Delsarte–Yudin bounds for 51 axes on ℝP² with the soft-core repulsion 1/(1 + (r/0.6)³)

N = 51 undirected axes in ℝ³ act as classical particles. Two at an angle θ have the distance r = sin θ. The energy E sums 1/(1 + (r/0.6)³) over all 1275 pairs, and E₀ is its minimum. Particles may coincide.

Bounds are rounded outwards (lower ones down, upper ones up). Gaps and the slack on the trial come from the printed bounds.

Write 1/(1 + (r/0.6)³) as f(t), with t = cos²θ. The zonal polynomials of ℝP² are P₁ = (3t − 1)/2, P₂ = (35t² − 30t + 3)/8, P₃ = (231t³ − 315t² + 105t − 5)/16, P₄ = (6435t⁴ − 12012t³ + 6930t² − 1260t + 35)/128, P₅ = (46189t⁵ − 109395t⁴ + 90090t³ − 30030t² + 3465t − 63)/256, … By the addition theorem, each structure factor S_k = 1 + (2/51) Σ_pairs P_k(t) is a sum of squares. For h = Σ c_k P_k,
E = 1300.5 c₀ − 25.5 h(1) + Σ_pairs (f − h) + 25.5 Σ_(k≥1) c_k S_k,
so E₀ ≥ 1300.5 c₀ − 25.5 h(1) if h ≤ f and c₁, c₂, … ≥ 0. Numerically f = 0.350 + 0.467 P₁ + 0.195 P₂ + 0.0366 P₃ − 0.0125 P₄ − 0.0164 P₅ − 0.0100 P₆ + … The negative P₄ term rules out h = f.

Linear programs find h, and interval arithmetic proves h ≤ f. The dual optimum (uncertified) gives a particle w partners at each contact point t, and its first negative S_k shows the least degree worth trying next.
degree | t (w) with w ≥ 0.01 | f(t) | lower bound | next S_k ≤ −0.002 (k ≤ 30) | seconds
1 | 0.32 (50) | 0.278 | 354.5 | S₂ = −18 | 0.06
2 | 0 (22.2), 0.575 (27.8) | 0.178, 0.438 | 411.2 | S₃ = −14 | 0.06
3 | 0.037 (22.3), 0.48 (24.1), 1 (3.6) | 0.186, 0.365, 1 | 422.536 | S₆ = −5.5 | 0.08
6 | 0 (13.6), 0.092 (7.9), 0.465 (24.7), 1 (3.8) | 0.178, 0.2, 0.356, 1 | 422.620 | S₉ = −0.32 | 0.1
9 | 0.001 (13.8), 0.096 (7.8), 0.466 (24.6), 1 (3.8) | 0.178, 0.201, 0.356, 1 | 422.620 | – | 0.1

The best of 300 descents puts the particles on 12 sites, to within r = 0.02: 3 sites holding 5 and 9 sites holding 4. Pairs of sites lie at t = 0 (×9), 0.0005 (×3), 0.028 (×3), 0.043 (×3), 0.046 (×6), 0.131 (×6), 0.241 (×3), 1/4 (×3), 0.384 (×6), 0.470 (×6), 0.511 (×6), 0.544 (×3), 0.603 (×9). Its S_k start 2.9×10⁻⁵, 0.0036, 0.066, 10, 5.0, 2.8. Its verified energy gives 422.620 ≤ E₀ ≤ 423.235. Random positions average 446.61, so the correlation energy (the amount that the upper bound saves) is 23.38. Relative to the correlation energy, the gap is 294% at degree 1, 51% at 2, 3.0% at 3, 2.6% at 6 and 2.6% at 9.

A short certificate is exactly
h = 0.34449 + 0.4455 P₁ + 0.1766 P₂ + 0.0334 P₃,
with h ≤ f proved on 21 subintervals. It has h(1) = 0.99999 against f(1) = 1, so E₀ ≥ 422.509. Its slack on the trial is 0.726. From unrounded values, the S_k supply 10.1% of that, including S₂ (2.2%) and S₃ (7.8%). The table shares out the rest, assigning the trial's pairs to the nearest local minimum of f − h.
t | P₁, P₂, P₃ | f | h | pairs | share of slack
0.036 | −0.446, 0.246, −0.101 | 0.18581 | 0.18581 | 639 | 24.1%
0.48 | 0.22, −0.417, −0.102 | 0.36550 | 0.36546 | 552 | 65.7%
1 | 1, 1, 1 | 1.00000 | 0.99999 | 84 | 0.1%

The same h gives E₀ ≥ 0.172245N² − 0.499995N for every N.
N | lower | trial's sites × occupancy | upper
49 | 389.060 | 2×5 + 9×4 + 1×3 | 389.724
50 | 405.612 | 4×5 + 6×4 + 2×3 | 406.356
51 | 422.509 | 3×5 + 9×4 | 423.235
52 | 439.750 | 6×5 + 5×4 + 1×2 | 440.527
53 | 457.336 | 1×6 + 7×5 + 3×4 | 457.940

Must particles come close? If all pairs have r ≥ r₀, h ≤ f is only needed there, and degree 30 gives E ≥ 422.692 for r₀ = 0.02, E ≥ 423.057 for r₀ = 0.05 and E ≥ 424.50 for r₀ = 0.1. The last exceeds the upper bound, so every ground state has a pair with r < 0.1.